Three-spin clusters in a Heisenberg magnet on an infinite chain of linked squares

Site i has spin sᵢ and spin vector Sᵢ (ħ = 1). H is the sum of h over all shifts of the site numbers by multiples of 4. Enclose the ground-state energy per cell, e₀, for
  (a) h = 4S₁·S₂ + 4S₁·S₃ + 4S₂·S₄ + 4S₃·S₄ + 3S₄·S₅, with all spins 1/2
  (b) h = −S₁·S₂ − S₁·S₃ − S₂·S₄ − S₃·S₄ + 4S₄·S₅, with all spins 1/2
  (c) h = 3S₁·S₂ + 3S₁·S₃ + S₂·S₄ + S₃·S₄ + S₄·S₅, with all spins 1/2
  (d) h = −S₁·S₂ − S₁·S₃ − S₂·S₄ − S₃·S₄ + S₄·S₅, with all spins 1/2

Bounds are rounded outwards (lower ones down, upper ones up). Percentages come from the rounded numbers as printed.

(a) Giving each term its own lowest eigenvalue, e₀ ≥ −57/4. On the doublets of three spins ½, the swaps 2Sᵢ·Sⱼ + ½ act as reflections in mirrors 60° apart. So a cluster with couplings u, v, w has the levels −(u + v + w)/4 ± R/2, with R² = u² + v² + w² − uv − uw − vw, and a quartet at (u + v + w)/4. Translates of a term count as the same term. Split h into these parts:
  (5/2)S₁·S₂ + (5/2)S₂·S₄ has R² = 25/4 + 25/4 − 25/4 = 25/4, minimum −5/2
  (5/2)S₁·S₃ + (5/2)S₃·S₄ has R² = 25/4, minimum −5/2
  (3/2)S₂·S₄ + (3/2)S₃·S₄ has R² = 9/4 + 9/4 − 9/4 = 9/4, minimum −3/2
  (3/2)S₄·S₅ + (3/2)S₅·S₆ has R² = 9/4, minimum −3/2
  (3/2)S₄·S₅ + (3/2)S₅·S₇ has R² = 9/4, minimum −3/2
The shared terms add up: 5/2 + 3/2 = 4 for S₁·S₂, S₂·S₄, S₁·S₃, S₃·S₄; 3/2 + 3/2 = 3 for S₄·S₅. So e₀ ≥ −19/2 = −9.5.

For an upper bound, take the state, repeated every four sites, with
  S₁ + S₄ (spin 1) and S₂ + S₃ (spin 1) coupled to spin 0, with scalar product −2
In a group of sites at its largest spin p, Sᵢ acts as sᵢ/p times the group's spin, and an inner bond gives sᵢsⱼ. A bond between separate factors of the state gives ⟨Sᵢᶻ⟩⟨Sⱼᶻ⟩. This gives ⟨h⟩ = 4·(−1/2) + 4·(−1/2) + 4·(−1/2) + 4·(−1/2) = −8.

Hence −9.5 ≤ e₀ ≤ −8, a gap of 19% of the trial energy's depth below the spectrum's mean (at 0). A ring of 12 sites gives −8.187 (uncertified).

(b) Term by term, e₀ ≥ −4. Split h into these parts:
  −S₂·S₄ + S₄·S₅ has R² = 1 + 1 + 1 = 3, minimum −√3/2
  −S₃·S₄ + S₄·S₅ has R² = 3, minimum −√3/2
  S₄·S₅ − S₅·S₆ has R² = 3, minimum −√3/2
  S₄·S₅ − S₅·S₇ has R² = 3, minimum −√3/2
Here 1 + 1 + 1 + 1 = 4 for S₄·S₅. So e₀ ≥ −2√3 ≥ −3.4642.

For an upper bound, take the state, repeated every four sites, with
  the singlet S₄·S₅ = −3/4
  S₂ᶻ = S₃ᶻ = 1/2
This gives ⟨h⟩ = 4·(−3/4) = −3.

Hence −3.4642 ≤ e₀ ≤ −3, a gap of 15% of the trial energy's depth below the spectrum's mean (at 0). A ring of 12 sites gives −3.295.

(c) Term by term, e₀ ≥ −27/4. Split h into these parts:
  (3/2)S₁·S₂ + (3/2)S₁·S₃ has R² = 9/4 + 9/4 − 9/4 = 9/4, minimum −3/2
  S₁·S₂ + S₂·S₄ has R² = 1 + 1 − 1 = 1, minimum −1
  S₁·S₃ + S₃·S₄ has R² = 1, minimum −1
  (1/2)S₄·S₅ + (1/2)S₅·S₆ has R² = 1/4 + 1/4 − 1/4 = 1/4, minimum −1/2
  (1/2)S₄·S₅ + (1/2)S₅·S₇ has R² = 1/4, minimum −1/2
Here 3/2 + 1 + 1/2 = 3 for S₁·S₂, S₁·S₃; 1/2 + 1/2 = 1 for S₄·S₅. So e₀ ≥ −9/2 = −4.5.

For an upper bound, take the state, repeated every four sites, with
  S₂ + S₃ (spin 1) and S₁ + S₄ (spin 1) coupled to spin 0, with scalar product −2
This gives ⟨h⟩ = 3·(−1/2) + 3·(−1/2) − 1/2 − 1/2 = −4.

Hence −4.5 ≤ e₀ ≤ −4, a gap of 13% of the trial energy's depth below the spectrum's mean (at 0). A ring of 12 sites gives −4.043.

(d) Term by term, e₀ ≥ −7/4. Split h into these parts:
  −S₂·S₄ + (1/4)S₄·S₅ has R² = 1 + 1/16 + 1/4 = 21/16, minimum 3/16 − √21/8
  −S₃·S₄ + (1/4)S₄·S₅ has R² = 21/16, minimum 3/16 − √21/8
  (1/4)S₄·S₅ − S₅·S₆ has R² = 1/16 + 1 + 1/4 = 21/16, minimum 3/16 − √21/8
  (1/4)S₄·S₅ − S₅·S₇ has R² = 21/16, minimum 3/16 − √21/8
Here 1/4 + 1/4 + 1/4 + 1/4 = 1 for S₄·S₅. So e₀ ≥ 3/4 − √21/2 ≥ −1.5413.

For an upper bound, take the state, repeated every eight sites, with
  S₁ᶻ = S₂ᶻ = S₃ᶻ = S₄ᶻ = −1/2, S₅ᶻ = S₆ᶻ = S₇ᶻ = S₈ᶻ = 1/2
Two cells give e₀ ≤ [−(−1/2)·(−1/2) − (−1/2)·(−1/2) − (−1/2)·(−1/2) − (−1/2)·(−1/2) + (−1/2)·(1/2) − (1/2)·(1/2) − (1/2)·(1/2) − (1/2)·(1/2) − (1/2)·(1/2) + (1/2)·(−1/2)]/2 = −5/4 = −1.25.

Hence −1.5413 ≤ e₀ ≤ −1.25, a gap of 23% of the trial energy's depth below the spectrum's mean (at 0). A ring of 12 sites gives −1.385.